Weighted Anderson clusters for the spin-1 Heisenberg triangular tube

Each cell n ∈ ℤ has spins aₙ, bₙ and cₙ of length 1 (ħ = 1), and

H = Σₙ [aₙ·aₙ₊₁ + bₙ·bₙ₊₁ + cₙ·cₙ₊₁ + 2 (aₙ·bₙ + bₙ·cₙ + aₙ·cₙ)].

Bound the ground-state energy per cell, e, by sharing each coupling among its copies in a finite cluster, equally and then optimally.

Gaps come from the printed, rounded bounds.

If the translates of K add up to H, then e is at least K's lowest level. All bounds are verified and rounded outwards. On the consecutive sites b₁, c₁, a₂, b₂, c₂, a₃ (written b₁…a₃), equal shares give

K = a₂·a₃ + b₁·b₂ + c₁·c₂ + 2 (a₂·b₂ + a₂·c₂) + b₁·c₁ + b₂·c₂.

The lowest sectors of K begin at −9.087 for total spin 0 (15 multiplets), −9.5414 for 1 (36), −8.469 for 2 (40) and −6.359 for 3 (29). So e ≥ −9.542.

The lowest multiplet has ⟨b₁·c₁⟩ = −1.45 and ⟨b₂·c₂⟩ = −0.03. To first order, moving part of a positive coupling to a copy with a higher mean raises the level. Optimizing and rounding gives

K = a₂·a₃ + b₁·b₂ + c₁·c₂ + 2 a₂·b₂ + 2 b₂·c₂ + 2 a₂·c₂.

The lowest sectors of K begin at −9.085 for total spin 0, −8.537 for 1, −7.813 for 2 and −6.705 for 3. So e ≥ −9.085.

Matrix-product states of bond dimension χ give e ≤ −6.951 (χ = 2), −7.392 (χ = 4), −7.573 (χ = 8), −7.660 (χ = 16), −7.691 (χ = 32) and −7.699 (χ = 48). For 7 of the 10 clusters tried, picked by their results, the table has the lower bound with equal shares, that level's total spin, and the bound with optimized shares. A gap is the distance to −7.699 as a fraction of |e| ≈ 7.699.

cluster | spins | states | equal shares | total spin | gap | optimized | gap | time
a₁…c₂ | 6 | 729 | −9.085 | 0 | 18% | −9.085 | 18% | 0.02 s
a₁…a₃ | 7 | 2187 | −8.657 | 1 | 12% | −8.634 | 12% | 0.1 s
b₁…b₃ | 7 | 2187 | −10.292 | 0 | 34% | −8.699 | 13% | 0.08 s
c₁…c₃ | 7 | 2187 | −8.657 | 1 | 12% | −8.634 | 12% | 0.1 s
a₁…b₃ | 8 | 6561 | −9.015 | 0 | 17% | −8.318 | 8.0% | 0.2 s
a₁…c₃ | 9 | 19683 | −8.353 | 0 | 8.5% | −8.147 | 5.8% | 0.9 s
b₁…a₄ | 9 | 19683 | −8.720 | 1 | 13% | −8.081 | 5.0% | 1 s

So −8.081 ≤ e ≤ −7.699. The lower bound comes from the row b₁…a₄, whose shares are listed below. On b₁…b₃ optimizing gains 1.593. With the rest kept equal, reweighting bₙ·bₙ₊₁ alone recovers under 0.1% of the unrounded gain; aₙ·bₙ and bₙ·cₙ alone, over 99.9%.

On b₁…a₄, the rounded shares below, listed from left to right, prove e ≥ −8.081. At the optimum, some state of the lowest level gives all copies of a term one mean. The means are uncertified.

term | copies' means at equal shares | new shares | common mean at the optimum | trial state
aₙ·aₙ₊₁ | −1.03, −1.12 | 0.56, 0.44 | −1.200 | −1.065
bₙ·bₙ₊₁ | −0.87, −1.30 | 0.44, 0.56 | −1.193 | −1.065
cₙ·cₙ₊₁ | −0.87, −1.30 | 0.44, 0.56 | −1.193 | −1.065
aₙ·bₙ | −1.04, −0.93 | 1.17, 0.83 | −0.732 | −0.751
bₙ·cₙ | −1.73, −0.16, −0.40 | −0.03, 1.38, 0.65 | −0.782 | −0.751
aₙ·cₙ | −1.04, −0.93 | 1.17, 0.83 | −0.733 | −0.751

With coupling J on aₙ·bₙ, bₙ·cₙ and aₙ·cₙ, the cluster b₁…a₃ has these rounded best shares. The upper bounds use χ ≤ 16.

J | equal-share bound | shares of bₙ·cₙ | e ≥ | e ≤
0.5 | −6.376 | 0.25, 0.25 | −6.376 | −4.708
1 | −7.140 | 0.5, 0.5 | −7.140 | −5.584
3 | −12.583 | 0, 3 | −11.334 | −10.105
4 | −15.741 | 0, 4 | −13.798 | −12.823